Three electrons in a triple well, in one dimension

Three electrons (ħ = m = 1) move in the continuum on the whole line, in the potential v(x) = −6 exp(−(x + 3)²) − 6.5 exp(−x²) − 6 exp(−(x − 3)²). They have the softened Coulomb repulsion w(r) = 1/√(r² + 1). E is the lowest doublet, and E′ the lowest quartet.

Bounds, including those on v and orbital energies, are rounded outwards (lower ones down, upper ones up). Tabulated gaps come from the printed numbers.

Cutting the line at ±6 with Neumann conditions can only lower E, and v ≥ −0.001 outside. With one, two or three electrons out there, their repulsion dropped and the rest bounded as below, the energy is at least −9.048 − 0.001 = −9.049, −4.903 − 2 × 0.001 = −4.905 or −3 × 0.001 = −0.003. So a lower bound for |x| < 6 holds on the whole line, up to −9.049.

Inside the cuts, orbitals 1 to 6 have energies of at least −4.903, −4.467, −4.466, −2.291, −1.895, −1.726. Dropping w gives E ≥ −2 × 4.903 − 4.467 = −14.273.

A preliminary trial state gives E ≤ −13.01. Bazley's inequality w ≥ P[P(w + c)⁻¹P]⁻¹P − c holds for any projection P and shift c > 0. If P keeps the orbital products with energy under the cutoff −13.01 + 3c, all others stay at or above −13.01, and a finite matrix gives the bound. Projected singly, the pairs in the orbitals (1,1,2), even or odd under exchange, would trade means for harmonic means:
pair | number | ⟨w⟩ | 1/⟨1/(w + 0.3)⟩ − 0.3
(1,1) even | 1 | 0.885 | 0.870
(1,2) odd | 1.5 | 0.328 − 0.001 ≈ 0.327 | 0.321
(1,2) even | 0.5 | 0.328 + 0.001 ≈ 0.329 | 0.322
First order is about −14.273 + 0.885 + 1.5 × 0.327 + 0.5 × 0.329 ≈ −12.733. The cutoff −12.11 keeps eight doublets and gives −13.027. The best trial state's main configurations in the first eight orbitals have these uncertified weights.
orbitals | energy | in that matrix's lowest state | in the best trial state
(1,2,3) | −4.903 − 4.467 − 4.466 = −13.836 | 0.9821 | 0.9812
(1,1,2) | −2 × 4.903 − 4.467 = −14.273 | 0.0172 | 0.0172
(2,3,3) | −4.467 − 2 × 4.466 = −13.399 | 0.0007 | 0.0006
(1,2,5) | −4.903 − 4.467 − 1.895 = −11.265 | left out | 0.0005
(1,3,6) | −4.903 − 4.466 − 1.726 = −11.095 | left out | 0.0003
(1,3,4) | −4.903 − 4.466 − 2.291 = −11.660 | left out | 0.0002
all others | – | under 0.0005 | under 0.0005

Rayleigh–Ritz with walls at ±6 gives upper bounds, and gaps are relative to w's effect, 1.26.
c | cutoff | Neumann states | lower | upper | gap | time
0.3 | −12.11 | 8 | −13.027 | −13.013 | 1.1% | 50 ms
1 | −10.01 | 36 | −13.01661 | −13.01617 | 0.035% | 60 ms
2 | −7.01 | 131 | −13.016347 | −13.016320 | 0.0021% | 80 ms
3 | −4.01 | 341 | −13.016338 | −13.016325 | 0.0010% | 0.15 s
So −13.016338 ≤ E ≤ −13.016325. Even without w, the enclosures of the orbital energies would leave a gap of 5.1×10⁻⁶. Removing electrons in turn (the least spin is lowest, by Lieb–Mattis) leaves two electrons in [−9.04764, −9.04762], costing 3.968685 to 3.968718, then one electron in [−4.90206, −4.90205], costing 4.14556 to 4.14559.

The same method encloses the other state.
state | bound without w (inside the cuts) | main orbitals and weight | lower | upper | minus E
lowest quartet | −13.836 | (1,2,3), over 99% | −13.013970 | −13.013957 | [0.002355, 0.002381]

Other repulsions give:
w | E | E′ − E
0.1/√(r² + 1) | [−14.11646, −14.11644] | [0.36517, 0.36521]
0.25/√(r² + 1) | [−13.88597, −13.88593] | [0.25786, 0.25792]
0.5/√(r² + 1) | [−13.50589, −13.50581] | [0.08278, 0.08288]
1.5/√(r² + 1) | [−12.60745, −12.60742] | [0.00116, 0.00121]